Temple's inequality by Wick ordering in two dimensions

(a) A particle in two dimensions has H = −∇² + V with V = x⁴/2 + x²y² + y⁴/10 + x² + y² (ħ²/2m = 1). E₀ is its lowest energy. Enclose E₀ from the mean and variance of H in a Gaussian.
(b) As in (a), with V = x⁴/2 + x²y² + y⁴/5 + x² + y².
(c) As in (a), with V = x⁴/2 + x²y² + y⁴ + x² + y².

Bounds are rounded outwards (lower ones down, upper ones up), and energy variances are rounded up. Gaps and percentages come from the rounded numbers as printed.

(a) The ground state is unchanged by every reversal of coordinates that keeps V; let E₁ be the next such level. With V₀ = 25x²/9 + 16y²/9,
  V − V₀ = (1/2)(x² + y²/3 − 16/9)² + (2/45)(y² − 25/12)² + 2x²y²/3 − 383/216
V₀'s first such excited state is the one that grows as y² times its Gaussian, at 5/3 + 4/3 + 8/3 + 8/3 = 25/3, so E₁ ≥ 25/3 − 383/216 > 13/2 = ρ. If E₁ ≥ ρ, then (H − E₀)(H − ρ) ≥ 0, so a state of mean energy η < ρ and variance σ² gives Temple's bounds η − σ²/(ρ − η) ≤ E₀ ≤ η.

If a Gaussian φ² gives x the variance α, the Wick powers :x²: = x² − α, :x³: = x³ − 3αx and :x⁴: = x⁴ − 6αx² + 3α² are orthogonal, with ⟨(:xⁿ:)²⟩ = n!αⁿ. Mixed powers are their products. In them, the constant term of Hφ/φ is η and the rest gives σ².

Take φ = e^(−x² − y²/2), with variances (1/4, 1/2). Then
  Hφ/φ = x⁴/2 + x²y² + y⁴/10 − 3x² + 3
    = (1/2):x⁴: + :x²y²: + (1/10):y⁴: − (7/4):x²: + (11/20):y²: + 407/160
  σ² = (1/2)²(3/32) + (1/16) + (1/10)²(3/2) + (7/4)²(1/8) + (11/20)²(1/2) ≤ 0.635
with 60% of that from :x²:. So η = 407/160 and E₀ ≥ 407/160 − 0.635/(13/2 − 407/160) = 48275/20256 > 2.383.

Take φ = e^(−3x²/4 − 5y²/8), with variances (1/3, 2/5). Then
  Hφ/φ = x⁴/2 + x²y² + y⁴/10 − 5x²/4 − 9y²/16 + 11/4
    = (1/2):x⁴: + :x²y²: + (1/10):y⁴: + (3/20):x²: + (13/1200):y²: + 7369/3000
  σ² = (1/2)²(8/27) + (16/225) + (1/10)²(384/625) + (3/20)²(2/9) + (13/1200)²(8/25) ≤ 0.157
with 47% of that from :x⁴:. So η = 7369/3000 and E₀ ≥ 7369/3000 − 0.157/(13/2 − 7369/3000) > 2.417.

So 2.417 ≤ E₀ ≤ 2.457, a gap of 1.6% of the zero-point energy. Numerically (uncertified) E₀ ≈ 2.4460. On the same scale the lower bounds 2.383 and 2.417 miss it by 2.6% and 1.2%, and the upper bounds 2.544 and 2.457 by 4.0% and 0.45%.

(b) With V₀ = 9x²/4 + 9y²/4,
  V − V₀ = (1/2)(x² + y²/2 − 7/4)² + (3/40)(y² − 5/2)² + x²y²/2 + x²/2 − 2
V₀'s first such excited state is the one that grows as x² times its Gaussian, at 3/2 + 3/2 + 3 + 3 = 9, so E₁ ≥ 9 − 2 = 7 = ρ.

Take φ = e^(−3x²/4 − 3y²/4), with variances (1/3, 1/3). Then
  Hφ/φ = x⁴/2 + x²y² + y⁴/5 − 5x²/4 − 5y²/4 + 3
    = (1/2):x⁴: + :x²y²: + (1/5):y⁴: + (1/12):x²: − (31/60):y²: + 113/45
  σ² = (1/2)²(8/27) + (4/81) + (1/5)²(8/27) + (1/12)²(2/9) + (31/60)²(2/9) ≤ 0.197
with 38% of that from :x⁴:. So η = 113/45 and E₀ ≥ 113/45 − 0.197/(7 − 113/45) > 2.467.

So 2.467 ≤ E₀ ≤ 2.512, a gap of 1.8% of the zero-point energy. Numerically (uncertified) E₀ ≈ 2.4905. On the same scale the lower bound misses it by 0.94%, and the upper by 0.86%.

(c) With V₀ = 9x²/4 + 9y²/4,
  V − V₀ = (1/2)(x² + y² − 5/4)² + y⁴/2 − 25/32
V₀'s first such excited state is the one that grows as x² times its Gaussian, at 3/2 + 3/2 + 3 + 3 = 9, so E₁ ≥ 9 − 25/32 > 41/5 = ρ.

Take φ = e^(−x² − y²), with variances (1/4, 1/4). Then
  Hφ/φ = x⁴/2 + x²y² + y⁴ − 3x² − 3y² + 4
    = (1/2):x⁴: + :x²y²: + :y⁴: − 2:x²: − (5/4):y²: + 91/32
  σ² = (1/2)²(3/32) + (1/64) + (3/32) + 2²(1/8) + (5/4)²(1/8) ≤ 0.829
with 60% of that from :x²:. So η = 91/32 and E₀ ≥ 91/32 − 0.829/(41/5 − 91/32) > 2.688.

Take φ = e^(−3x²/4 − 7y²/8), with variances (1/3, 2/7). Then
  Hφ/φ = x⁴/2 + x²y² + y⁴ − 5x²/4 − 33y²/16 + 13/4
    = (1/2):x⁴: + :x²y²: + :y⁴: + (1/28):x²: − (5/336):y²: + 3235/1176
  σ² = (1/2)²(8/27) + (16/441) + (384/2401) + (1/28)²(2/9) + (5/336)²(8/49) ≤ 0.271
with 59% of that from :y⁴:. So η = 3235/1176 and E₀ ≥ 3235/1176 − 0.271/(41/5 − 3235/1176) > 2.701.

So 2.701 ≤ E₀ ≤ 2.751, a gap of 1.8% of the zero-point energy. Numerically (uncertified) E₀ ≈ 2.7349. On the same scale the lower bounds 2.688 and 2.701 miss it by 1.7% and 1.2%, and the upper bounds 2.844 and 2.751 by 4.0% and 0.59%.